The hyperfine ground state of a trapped electron with 80 nuclei

A spin 1/2, S₁, has H = Σ A S₁·I (model values, MHz) with 6 × ³⁹K (I = 3/2, A = 40), 6 × ³⁵Cl (I = 3/2, A = 30), 8 × ²³Na (I = 3/2, A = 10), 12 × ³⁵Cl (I = 3/2, A = 8), 24 × ¹⁹F (I = 1/2, A = 4) and 24 × ³⁹K (I = 3/2, A = 2). Bound the lowest energy E₀.

Bounds are rounded outwards (lower ones down, upper ones up), term by term in the sums for δ. Errors come from the printed bounds.

E₀ is at least the sum of the minima of H's parts, and for spins a ≤ b a dot product lies between −a(b+1) and ab. Nucleus by nucleus, E₀ ≥ −6×40×(1/2)×(3/2 + 1) − 6×30×(1/2)×(3/2 + 1) − 8×10×(1/2)×(3/2 + 1) − 12×8×(1/2)×(3/2 + 1) − 24×4×(1/2)×(1/2 + 1) − 24×2×(1/2)×(3/2 + 1) = −877.

Call the groups' total spins S₂ to S₇. A star of bonds has no sign problem, so by Perron–Frobenius the ground state has each at its largest size, K = 6×3/2 = 9 for S₂, 6×3/2 = 9 for S₃, 8×3/2 = 12 for S₄, 12×3/2 = 18 for S₅, 24×1/2 = 12 for S₆ and 24×3/2 = 36 for S₇. Lieb–Mattis gives its total spin, S = |9 + 9 + 12 + 18 + 12 + 36 − 1/2| = 191/2. The collinear state gives E₀ ≤ −(1/2)×(40×9 + 30×9 + 10×12 + 8×18 + 4×12 + 2×36) = −507, and group by group E₀ ≥ −40×(1/2)×(9 + 1) − 30×(1/2)×(9 + 1) − 10×(1/2)×(12 + 1) − 8×(1/2)×(18 + 1) − 4×(1/2)×(12 + 1) − 2×(1/2)×(36 + 1) = −554.

Slice the couplings into nested layers, each with one coupling to a sum of spins S(…):
  10 S₁·S₂ ≥ −10×(1/2)×(9 + 1) = −50
  20 S₁·S(2,3) ≥ −20×(1/2)×(18 + 1) = −190
  2 S₁·S(2,3,4) ≥ −2×(1/2)×(30 + 1) = −31
  4 S₁·S(2,3,4,5) ≥ −4×(1/2)×(48 + 1) = −98
  2 S₁·S(2…6) ≥ −2×(1/2)×(60 + 1) = −61
  2 S₁·S(2…7) ≥ −2×(1/2)×(96 + 1) = −97
So E₀ ≥ −527.

For spin 1/2 and A > 0 the ground state has every group up and the central spin down, mixed with single flip-flops. Its energy is −ΣAK/2 − δ, where the secular equation reads δ = Σ A²K/(2ΣAK + 2δ − A). Here 2ΣAK = 2028 and A²K = 40²×9 = 14400, 30²×9 = 8100, 10²×12 = 1200, 8²×18 = 1152, 4²×12 = 192, 2²×36 = 144. The right side falls with δ, so upper and lower bounds alternate, starting from half the largest A:
  δ ≤ 20 gives δ ≥ 14400/2028 + 8100/2038 + 1200/2058 + 1152/2060 + 192/2064 + 144/2066 ≥ 7.1 + 3.97 + 0.58 + 0.55 + 0.09 + 0.06 = 12.35
  δ ≥ 12.35 gives δ ≤ 14400/2012.7 + 8100/2022.7 + 1200/2042.7 + 1152/2044.7 + 192/2048.7 + 144/2050.7 ≤ 7.16 + 4.01 + 0.59 + 0.57 + 0.1 + 0.08 = 12.51
  δ ≤ 12.51 gives δ ≥ 14400/2013.02 + 8100/2023.02 + 1200/2043.02 + 1152/2045.02 + 192/2049.02 + 144/2051.02 ≥ 7.153 + 4.003 + 0.587 + 0.563 + 0.093 + 0.07 = 12.469
  δ ≥ 12.469 gives δ ≤ 14400/2012.938 + 8100/2022.938 + 1200/2042.938 + 1152/2044.938 + 192/2048.938 + 144/2050.938 ≤ 7.154 + 4.005 + 0.588 + 0.564 + 0.094 + 0.071 = 12.476
So E₀ ≥ −(2028/4 + 12.476) = −519.476, and E₀ ≤ −519.469.

From above, couple spins of sizes a and b to c (a ⊗ b → c), step by step. In a coupled state Sᵢ acts as gᵢS(X) (projection theorem), with g = 1 at first. Joining X to Y adds the energy G times the product S(X)·S(Y), where G = Σ A gᵢgⱼ over the bonds between them:
  Align S(2,3,4) to 30: g = 3/10 for spin 9 and 2/5 for spin 12.
  Align S(5,6,7) to 66: g = 2/11 for spin 12, 3/11 for spin 18 and 6/11 for spin 36.
  S₁ with S(2,3,4), 1/2 ⊗ 30 → 59/2: product (899.75 − 0.75 − 930)/2 = −15.5, G = 40×(3/10) + 30×(3/10) + 10×(2/5) = 25, energy −387.5; g scales by (0.75 − 15.5)/899.75 = −1/61 and 62/61.
  S(1,2,3,4) with S(5,6,7), 59/2 ⊗ 66 → 191/2: product (9215.75 − 899.75 − 4422)/2 = 1947, G = 8×(−1/61)×(3/11) + 4×(−1/61)×(2/11) + 2×(−1/61)×(6/11) = −4/61, energy −7788/61.
So E₀ ≤ −387.5 − 7788/61 < −515.17, with S = 191/2.

Diagonalizing 7 states certifies −519.4725 ≤ E₀ ≤ −519.4724 MHz. Measured from the upper end, and relative to the 12.4724 that it gains below the collinear state, the errors are 2867% for nuclei, 277% for groups, 60% for layers, 0.029% for δ's lower bound on E₀ and 34% for the coupled state. At total Sᶻ = 191/2, ⟨Sᶻ⟩ ≈ −0.488 for S₁, 8.993 for S₂, 8.996 for S₃, 11.999 for S₄, 17.999 for S₅, 12.000 for S₆ and 36.000 for S₇, which add up to it apart from rounding.